Three to six bosons of nucleon mass with a two-Yukawa force: energy bounds

N bosons of nucleon mass move in the three-dimensional continuum at zero total momentum, with H = Σpᵢ²/2m + Σv(rᵢⱼ) and
v(r) = 1458 exp(−3.11r)/r − 578 exp(−1.55r)/r.
Energies are in MeV and lengths in fm, with ħ²/m = 41.47. N = 3 and 4 model the triton and ⁴He, whose spin and isospin allow a symmetric function of space; N = 5 and 6 are not nuclei. Bound the ground-state energy E for N = 3 to 6, and decide which clusters are stable.

Bounds and ranges are rounded outwards (lower ends down, upper ends up), with pair levels rounded down, and ⟨h⟩ and its terms up. Percentages come from the printed numbers, and those after ≤ are rounded up.

Pair bounds. E is at least the number of pairs times the lowest level of h = −a∇² + v. Dropping each pair's overall motion gives a = 41.47/(N − 1); the Hall–Post identity Σ(pᵢ − pⱼ)² = NΣpᵢ² − (Σpᵢ)² drops nothing and gives a = 82.94/N. From above, exp(−Σrᵢⱼ²/2Ns) gives each pair ⟨h⟩ = 3a/4s + ⟨v⟩. Percentages are gaps to the best upper bound, relative to its size.

N = 3. With a = 20.735, E ≥ 3 × (−7.38) = −22.14 (169%); with a ≈ 27.65, E ≥ 3 × (−3.77) = −11.31 (37%, 0.03 s). No s was found that makes ⟨h⟩ negative.

N = 4. With a ≈ 13.82, E ≥ 6 × (−13.25) = −79.50 (154%); with a = 20.735, E ≥ 6 × (−7.38) = −44.28 (41%, 0.02 s). At s = 3.22, E ≤ 6 × (4.830 − 5.893) = −6.378; a function of Σrᵢⱼ² reaches −7.383.

N = 5. With a ≈ 10.37, E ≥ 10 × (−17.57) = −175.70 (145%); with a = 16.588, E ≥ 10 × (−10.55) = −105.50 (47%, 0.03 s). At s = 2.68, E ≤ 10 × (4.643 − 6.770) = −21.270; a function of Σrᵢⱼ² reaches −22.045.

N = 6. With a = 8.294, E ≥ 15 × (−20.88) = −313.20 (145%); with a ≈ 13.82, E ≥ 15 × (−13.25) = −198.75 (56%, 0.02 s). At s = 2.41, E ≤ 15 × (4.302 − 7.247) = −44.175; a function of Σrᵢⱼ² reaches −44.972.

Upper bounds from sums of K Gaussians exp(−Σcᵢⱼrᵢⱼ²), symmetrized as needed:
system | K | E ≤ | gap to the best lower bound | time
N = 3 | 4 | −7.715 | 44% | 0.1 s
N = 3 | 12 | −8.224 | 37% | 0.4 s
N = 3 | 32 | −8.239 | 37% | 4.0 s
N = 4 | 1 | −6.38 | 121% | 0.02 s
N = 4 | 4 | −29.45 | 47% | 0.6 s
N = 4 | 10 | −31.10 | 42% | 3.5 s
N = 4 | 24 | −31.31 | 41% | 18 s
N = 5 | 1 | −21.27 | 118% | 0.05 s
N = 5 | 2 | −64.72 | 57% | 1.3 s
N = 5 | 6 | −70.85 | 48% | 10 s
N = 5 | 14 | −71.60 | 47% | 57 s
N = 6 | 1 | −44.1 | 121% | 0.5 s
N = 6 | 2 | −114.6 | 66% | 12 s
N = 6 | 4 | −123.7 | 59% | 63 s
N = 6 | 7 | −127.6 | 56% | 180 s
Bases with ⟨H⟩ ≥ 0 are left out. Temple's inequality is not used, as it needs ⟨H²⟩, which for this potential and these states was not available in closed form.

Uncertified moments, in h's lowest level / in the last trial state:
N | ⟨T⟩ | rms r | R: probability of r < R
3 | 33.66 / 30.62 | 2.909 / 2.913 | 1.1: 0.101 / 0.086; 2.2: 0.510 / 0.463; 5.3: 0.948 / 0.956
4 | 81.88 / 69.71 | 2.181 / 2.300 | 0.97: 0.099 / 0.081; 1.8: 0.519 / 0.431; 3.8: 0.951 / 0.946
5 | 146.2 / 117.1 | 1.879 / 2.080 | 0.91: 0.098 / 0.078; 1.6: 0.513 / 0.391; 3.1: 0.946 / 0.915
6 | 224.7 / 164.4 | 1.710 / 1.988 | 0.88: 0.100 / 0.077; 1.5: 0.520 / 0.363; 2.8: 0.950 / 0.890
Dividing ⟨h⟩'s excess by h's even-parity gap bounds the chance that a pair is outside that level: (−2.746 + 3.77)/3.77 ≤ 28% for N = 3, (−5.218 + 7.38)/7.38 ≤ 30% for N = 4, (−7.160 + 10.55)/10.55 ≤ 33% for N = 5 and (−8.506 + 13.25)/13.25 ≤ 36% for N = 6.

Results. Two particles have energy in [−0.41242, −0.41241] MeV. For N = 3, −11.31 ≤ E ≤ −8.239: it is 7.8 to 10.9 MeV below its lowest break-up threshold. For N = 4, −44.28 ≤ E ≤ −31.31: it is 20 to 37 MeV below its lowest break-up threshold. For N = 5, −105.50 ≤ E ≤ −71.60: it is 27 to 75 MeV below its lowest break-up threshold. For N = 6, −198.75 ≤ E ≤ −127.6: it is 22 to 128 MeV below its lowest break-up threshold.